Entropy of the two-species Widom–Rowlinson gas on a two-dimensional net with coordination 2, 3, 4 and 5

The infinite net has sites A, B, C and D in each cell (x,y). The bonds are A–B, A–C, A–C(1,0), A–D(0,−1), B–C, B–C(1,0), C–D and their translates, where a bare letter means cell 0. Each site is empty (0, with n = 0) or holds a particle a or b (n = 1). cᵢⱼ is 1 for two particles of different species and otherwise 0. The Boltzmann weight has a factor (1 − cᵢⱼ) for each bond. Z sums these weights on a box of N sites with free boundaries. Bound p = lim (ln Z)/N, the entropy per site.

Bounds are rounded outwards (lower ones down, upper ones up). Gaps and percentages come from the printed numbers.

Give the states 0, a, b independent probabilities (1/2, 1/2, 0) on every site, which breaks no exclusion. No state has an entropy above p, so p ≥ 0.6931.

Order the sites by y, then x, then letter, and write the weight as a product of one factor W per site, which depends on that site and on a few earlier ones, its shield. Summing over the last site turns its W into a number R(shield), and so on backwards, so each site multiplies Z by between min R and max R. Moving a positive factor from some sites in one W to their translates in another leaves p unchanged, and can make R more even. Each site is numbered 0, and its shield 1, 2, … is the first k of its list, but always includes those before the semicolon, with which it interacts.
A: D(0,−1); A(−1,0), B(−1,0), D(1,−1), D(2,−1), D(−1,0), D(3,−1)
B: A; A(−1,0), B(−1,0), D(1,−1), D(2,−1), D(−1,0), D(3,−1)
C: B, A, B(−1,0), A(−1,0); D(−1,0), D(−2,0), D(1,−1)
D: C; D(−1,0), D(−2,0), A, B, D(1,−1), D(−3,0)
Shield states are listed up to permuting the species. States that break an exclusion within the shield cannot occur, and are left out.

With nothing moved, only the sites that interact with site 0 matter.
A: W = (1 − c₀₁), so R(0) = 3, R(a) = 2.
B: W = (1 − c₀₁), so R(0) = 3, R(a) = 2.
C: With the exclusion already obeyed on 1–2 and 3–4, W = (1 − c₀₁)(1 − c₀₂)(1 − c₀₃)(1 − c₀₄), so R(0000) = 3, R(0a0b) = R(0ab0) = R(0abb) = R(a00b) = R(a0b0) = R(a0bb) = R(aa0b) = R(aab0) = R(aabb) = 1, and otherwise R = 2.
D: W = (1 − c₀₁), so R(0) = 3, R(a) = 2.
Hence 2 × 2 × 1 × 2 ≤ e^(4p) ≤ 3 × 3 × 3 × 3, and 0.519 ≤ p ≤ 1.099.

At k = 1, move factors from 1 of A to 0 of D; 2 of C to 0 of A; 4 of C to 0 of A; 1 of C to 0 of B; 3 of C to 0 of B; 1 of D to 0 of C; 1,2 of C to 0,1 of B and 3,4 of C to 0,1 of B.
A: W = (1 − c₀₁) · (4/3)^n₁ · (5/7)^(2n₀), so R(0) = 1 + 2×25/49 = 99/49, R(a) = 4/3 + 100/147 = 296/147.
B: W = (1 − c₀₁) · (5/7)^(2n₀ − 2n₀n₁), so R(0) = 1 + 2×25/49 = 99/49, R(a) = 2.
C: With the exclusion already obeyed on 1–2 and 3–4, W = (1 − c₀₁)(1 − c₀₂)(1 − c₀₃)(1 − c₀₄) · (7/5)^(−n₀ + n₁ − n₁n₂ + n₂ + n₃ − n₃n₄ + n₄), so R(0000) = 1 + 2×5/7 = 17/7, R(000a) = R(00a0) = R(00aa) = R(0a00) = R(a000) = R(aa00) = 7/5 + 1 = 12/5, R(0a0b) = R(0ab0) = R(0abb) = R(a00b) = R(a0b0) = R(a0bb) = R(aa0b) = R(aab0) = R(aabb) = 49/25, and otherwise R = 84/25.
D: W = (1 − c₀₁) · (3/4)^n₀ · (7/5)^n₁, so R(0) = 1 + 2×3/4 = 5/2, R(a) = 7/5 + 21/20 = 49/20.
Hence 296/147 × 2 × 49/25 × 49/20 ≤ e^(4p) ≤ 99/49 × 99/49 × 84/25 × 5/2, and 0.740 ≤ p ≤ 0.884.

Next, arbitrary moved factors are optimized for each side separately, the lower one by a local search. The upper bound is then the Markov entropy decomposition, which replaces the entropy per site by that of a site given its shield. Gaps are relative to Δ ≈ 0.810, the midpoint of the best bounds.
k | shield states | p ≥ | p ≤ | gap/Δ | time
1 | 31 | 0.766 | 0.860 | 12% | 0.1 s
2 | 40 | 0.779 | 0.841 | 7.7% | 0.1 s
3 | 61 | 0.796 | 0.822 | 3.2% | 0.2 s
4 | 121 | 0.8069 | 0.8135 | 0.81% | 0.2 s
5 | 332 | 0.8091 | 0.8113 | 0.27% | 0.5 s
6 | 992 | 0.8096 | 0.8108 | 0.15% | 4 s
7 | 2,972 | 0.80998 | 0.81043 | 0.056% | 6 s

The Bethe approximation, 0.7970, lies 1.6% of Δ below the best lower bound. At k = 5, the upper bound is 1.099 with nothing moved, 0.8814 with one-site factors, 0.8345 with pairs, 0.8154 with triples and 0.8113 with four-site factors, as with all factors.

The local distribution that attains the k = 7 upper bound has, uncertified, ⟨nᵢ⟩ = 0.459, against 0.500 in the product state. With an added weight w^(nᵢ) for each site, w = 20/21 gives p ≤ 0.78823 and w = 21/20 gives p ≤ 0.83307. As p is convex in ln w, with slope ⟨nᵢ⟩, chords to p ≥ 0.80998 prove 0.445 ≤ ⟨nᵢ⟩ ≤ 0.474, averaged over sites.